Bottom of the lowest band, from local energies, in a tetragonal lattice with space group P4/m

A particle in the infinite continuum has H = −∇² + V, where

V = −5 C₁ + 1.5 C₂
C₁ = cos x cos z + cos y cos z
C₂ = cos(2x − y) + cos(x + 2y)

The coordinates are the phases bᵢ·r of the cell's reciprocal basis, so ∇² = ∂x² + ∂y² + 1.5∂z², with energies in units of ħ²b₁²/2m. Reciprocal vectors G = (h, j, l) have integer entries, and |G|² = h² + j² + 1.5l². Bound the least energy E₀, which is measured from V's mean.

Bounds are rounded outwards (lower ones down, upper ones up). Percentages come from the printed numbers.

Term by term, V ≥ v = −(5×2 + 1.5×2) = −13. To improve on E₀ ≥ −13, write H = (∇ + ∇S)†·(∇ + ∇S) + ε, with S real and periodic. Here ε = V + ∇²S − |∇S|² is the local energy of exp(−S). The first term is nonnegative and annihilates exp(−S), so min ε ≤ E₀ ≤ max ε (Barta).

Build S from C₁ and C₂. Each symmetrized wave C below has −∇²C = tC, so its coefficient in ∇Cᵢ·∇Cⱼ is that in CᵢCⱼ times (tᵢ + tⱼ − t)/2.

wave | t | size at most
C₁ | 2.5 | 2
C₂ | 5 | 2
C₃ = cos x cos y | 2 | 1
C₄ = cos x cos y cos z | 3.5 | 1
C₅ = cos 2x + cos 2y | 4 | 2
C₆ = cos 2x cos z + cos 2y cos z | 5.5 | 2
C₇ = cos 2z | 6 | 1
C₈ = cos x cos y cos 2z | 8 | 1
C₉ = cos 2x cos 2y cos z | 9.5 | 1
C₁₀ = cos(3x + y) + cos(x − 3y) | 10 | 2
C₁₁ = cos 2x cos 2z + cos 2y cos 2z | 10 | 2
C₁₂ = cos(3x − y) cos z + cos(x + 3y) cos z | 11.5 | 2
C₁₃ = cos(4x − 2y) + cos(2x + 4y) | 20 | 2

C₁² = 1/2 + C₃ + (1/4) C₅ + (1/2) C₇ + C₈ + (1/4) C₁₁, so |∇C₁|² = 5/4 + (3/2) C₃ + (1/8) C₅ − (1/4) C₇ − (3/2) C₈ − (5/8) C₁₁
C₁C₂ = C₄ + (1/2) C₆ + C₉ + (1/2) C₁₂, so ∇C₁·∇C₂ = 2 C₄ + (1/2) C₆ − C₉ − C₁₂
C₂² = 1 + C₁₀ + (1/2) C₁₃, so |∇C₂|² = 5 − (5/2) C₁₃

For S = s₁C₁ + s₂C₂, ε has mean −1.25 s₁² − 5 s₂², and its terms include C₁ times −5 − 2.5 s₁ and C₂ times 1.5 − 5 s₂.

The coefficients −2 and 0.3 would make ∇²S cancel V. Tuned for a term-by-term estimate, S = −0.12 C₁ + 0.3 C₂ gives
ε = −0.468 − 4.7 C₁ − 0.0216 C₃ + 0.144 C₄ − 0.0018 C₅ + 0.036 C₆ + 0.0036 C₇ + 0.0216 C₈ − 0.072 C₉ + 0.009 C₁₁ − 0.072 C₁₂ + 0.225 C₁₃.
The waves add up to at most 10.351 in size, so E₀ ≥ −10.82.

Tuned for the true minimum, S = −0.88 C₁ + 0.25 C₂ gives
ε = −1.2805 − 2.8 C₁ + 0.25 C₂ − 1.1616 C₃ + 0.88 C₄ − 0.0968 C₅ + 0.22 C₆ + 0.1936 C₇ + 1.1616 C₈ − 0.44 C₉ + 0.484 C₁₁ − 0.44 C₁₂ + 0.15625 C₁₃.
Subdivision proves −6.87 ≤ ε ≤ 6.2 everywhere.

Since min ε is concave in S, it can be maximized numerically, and then proved by subdivision. The listed waves join S in order of their terms' sizes in the last ε above. The shortfall is measured from the upper end of −5.976 ≤ E₀ ≤ −5.975, which Ritz's method and a Schur complement give in 561 fully symmetric functions (the ground state is positive, so it has that symmetry).

waves in S | rounded coefficients of C₁, C₂ | E₀ ≥ | relative shortfall | time
C₁ and C₂ | −0.87, 0.25 | −6.862 | 15% | 0.1 s
+ C₃, C₈ | −1.0, 0.09 | −6.472 | 8.3% | 0.3 s
+ C₄, C₁₁, C₁₂ | −1.2, 0.16 | −6.287 | 5.2% | 2.9 s
+ C₅, C₆, C₇, C₉, C₁₀, C₁₃ | −0.93, 0.093 | −6.149 | 2.9% | 0.9 s

Add one wave to C₁ and C₂ and optimize again, for six of the eleven others. C₃ with a rounded coefficient of −0.82 gives E₀ ≥ −6.580 (removing 32% of the shortfall), C₈ with 0.092 gives −6.766 (11%), C₁₁ with 0.069 gives −6.662 (23%) and C₁₂ with −0.065 gives −6.621 (27%). C₄ and C₆ each remove little or nothing.

Second-order perturbation theory gives −5²×(1/2)/2.5 − 1.5²×1/5 ≈ −5.450, which is provably too high, by about 8.8% of |E₀|.